A spin glass with unequal bonds on the triangular lattice, repeating every 12 sites

The infinite triangular lattice consists of the integer points (x, y), with metric R² = x² + xy + y². Spins σ = ±1 have H = −Σ J σσ′, with bonds on the pairs at R² = 1. The couplings have periods (4,0) and (0,3). Counting x from 0 along each row, the rows y = 0 to 2 of a cell are abcd, efgh, ijkl. Two letters name a bond, which may cross into the next cell. Unless listed, J = 1.

Sample 1: J = −1 on ai, cl, di, ef, ei; J = 2 on bj, gh, kl; J = −3 on ad, fj; J = 3 on ab, ae, ah, aj, bf, cf, cg, il, jk.
Sample 2: J = −1 on cg, ei, hk, il; J = −2 on ad, ij; J = 2 on dg, gj, hl, jk; J = −3 on bk, cd, el, fj; J = 3 on ab, aj, bj, di, dl, fi, gh.
Sample 3: J = −1 on ah, cd, ef, el, fj, gj, hk, il; J = −2 on gk; J = 2 on ab, aj, eh; J = −3 on cf; J = 3 on ae, ai, bc, dh, di, hl.
Sample 4: J = −1 on ad, ae, be, bk, cg, ck, eh, el, gj, hl; J = 2 on bj, cl, ef, il, kl; J = −3 on di; J = 3 on aj, gh.

Bound each sample's ground-state energy per cell, E₀, over all configurations of the infinite lattice.

Per cell, E = −S + 2W, where S is the sum of the strengths |J|, and W is that sum over the broken (positive) terms. A loop with a negative product of J is frustrated: it must break a bond. If such loops are weighted so that those through each term add to at most its strength, their total weight is at most W. Those tried here repeat no letter, and loops must close in the infinite lattice.

Sample 1 has S = 61. Its shortest candidates have 3 terms (adh, adi, aij, bef, cdl, ckl, dil, eil, fgj, fij), and the best weights give W ≥ 7. Breaking be, cl, dh, di, ei, fg, ij in every cell would pay for these, but gives abfe no break. Allowing up to 4, 5 terms (24, 62 candidates) gives 9, 10.
The certificate puts weight 1 on adh, bef, ckl, dil, eil, fij, adgh, cfjg, fgkj, adcgh. So E₀ ≥ −61 + 2·10 = −41.
Setting σ = +1 only on h, j, k, l, and reversing all spins with each step of (4,0) or (0,3), breaks cl, dh, di, ef, ei, gh, gj, gk, ij, so W = 10 and E₀ = −41. The shortest loops proved 70% of W. A ground state can break terms with spare strength only at zero density, and here these are ab, ae, ai, aj, bc, bf, bj, bk, cf, cg, eh, hk, hl, il, jk, kl.

Sample 2 has S = 64. Its shortest candidates have 3 terms (adh, adi, aij, bck, bjk, cdl, cfg, dil, efi, ehl, eil, fgj, ghk, hkl), and the best weights give W ≥ 11. Breaking ah, ai, bc, cl, eh, ei, fg, hk, il, jk in every cell would pay for these, but gives bfck no break. Allowing up to 4, 5 terms (34, 66 candidates) gives 23/2, 12.
The certificate puts weight 2 on bjk; 1 on adh, adi, bck, cfg, cdl, dil, ehl, ghk, beif, difel. So E₀ ≥ −64 + 2·12 = −40.
Setting σ = −1 only on a, b, c, e, f, i, and reversing all spins with each step of (0,3), breaks ah, ai, bk, dl, eh, ei, fg, hk, so W = 12 and E₀ = −40. The shortest loops proved 92% of W. Strength is spare on ab, ae, aj, bj, cd, dg, el, fi, fj, gh, gj, hl, ij, kl.

Sample 3 has S = 54. Its shortest candidates have 3 terms (adh, aeh, bcf, bef, cdg, cdl, cfg, dil, efi, ehl, fij, hkl), and the best weights give W ≥ 7. Breaking ah, bf, cg, dl, el, fi, hk in every cell would pay for these, but gives ehli no break. Allowing up to 4 terms (28 candidates) gives 8.
The certificate puts weight 1 on adh, bef, cfg, cdl, ehl, fij, hkl, ehli. So E₀ ≥ −54 + 2·8 = −38.
Setting σ = +1 only on d, f, g, h, and reversing all spins with each step of (4,0), breaks ah, bf, cg, dl, fi, hl, so W = 8 and E₀ = −38. The shortest loops proved 88% of W. Strength is spare on ab, ae, ai, aj, bc, bj, bk, cf, ck, dg, dh, di, gh, gj, gk, jk.

Sample 4 has S = 47. Its shortest candidates have 3 terms (adh, bef, bjk, cdg, cfg, ckl, dil, ehl, eil, fgj, gjk, hkl), and the best weights give W ≥ 9. Breaking ad, be, bk, cg, ck, dl, ei, gj, hl in every cell would pay for these, but gives ahdi no break. Allowing up to 4 terms (32 candidates) gives 10.
The certificate puts weight 1 on adh, bjk, ckl, cdg, dil, eil, fgj, hkl, abfe, bcfe. So E₀ ≥ −47 + 2·10 = −27.
Setting σ = −1 only on d, g, h, k breaks ae, ah, be, cd, dl, el, fg, jk, kl, so W = 10 and E₀ = −27. The shortest loops proved 90% of W. Strength is spare on ai, aj, bj, cl, di, eh, fi, gh, gk, ij.

All this took 0.4 s, with the cell's loops already listed.